A spin-2 Bose gas with collision energies 1, 0, 1: bounds for all particle numbers

N bosons of spin f = 2 share one spatial mode, so each has 5 states. With n_F the number of pairs of total spin F = 0, 2, 4,
H = n₀ + n₄.
Bound the ground-state energy E_N for every N, and the energy per pair e = lim 2E_N/N².

After allowing for any numerical error, bounds are rounded outwards (lower ones down, upper ones up).

The energy per pair is linear in the fractions x_F of pairs with each F, and any condensate bounds it from above. In one Zeeman state the x_F are squared Clebsch–Gordan coefficients, and the energies are about 1 for |2⟩, 0.5714 for |1⟩ and 0.7143 for |0⟩. The lowest has x = (0, 3/7, 4/7). Among all superpositions of two Zeeman states, the following have the two lowest interior minima. The state √p |2⟩ + √(1 − p) |−1⟩ has p² + (4/7) (1 − p)² + (2/7) p(1 − p), which is 3/7 ≤ 0.429 at p = 1/3. The state √p |2⟩ + √(1 − p) |0⟩ has p² + (5/7) (1 − p)² + (6/7) p(1 − p), which is 13/21 ≤ 0.620 at p = 1/3. A search over all 5 amplitudes finds nothing below the best of these, so e ≤ 0.429, with x ≈ (0, 0.571, 0.429).

For k = 1, …, 4, the rank-k multipole's square, N + 2 Σ R_k(F) n_F with the 6j symbol R_k(F) = 5{2 2 F; 2 2 k}, isn't negative. So G_k = Σ R_k(F) x_F ≥ −1/(N − 1), which tends to 0. Minimizing over the x_F under such conditions bounds e from below. Start from e ≥ 0 at x₂ = 1, and each time impose the violated one that gains most.
1. G₁ = (−6 x₀ − 3 x₂ + 4 x₄)/6 is −0.5 there. Imposing G₁ ≥ 0 gives e ≥ 0.428, at x₂ = 4/7 and x₄ = 3/7. In its place, G₂ (which was −0.21) would give 0.176.
All 4 now hold. As Σ x_F = 1,
x₀ + x₄ = 3/7 + (6/7) G₁ + (10/7) x₀,
so for every N, (3/7) N(N − 1) − (6/7) N ≤ 2E_N ≤ (3/7) N(N − 1).

The two sides meet: e = 3/7, against a mean of 2/3 over all pair states. So the condensate √(1/3) |2⟩ + √(2/3) |−1⟩ is a global minimum, and any other also has G₁ = x₀ = 0. Unrounded, the best condensate has G₁ = 0, G₂ = 0, G₃ ≈ 0.36, G₄ ≈ 0.17.

At finite N, the bounds on E_N are:
N | ≥ (same certificate) | ≥ (linear program at this N) | ≤ (diagonalization) | ≤ (condensate)
9 | 11.5 | 11.5 | 11.6 | 15.5
12 | 23.1 | 23.1 | 23.2 | 28.3
16 | 44.5 | 44.5 | 45.1 | 51.5
24 | 108.0 | 108.0 | 108.1 | 118.3
40 | 317.1 | 317.1 | 317.6 | 334.3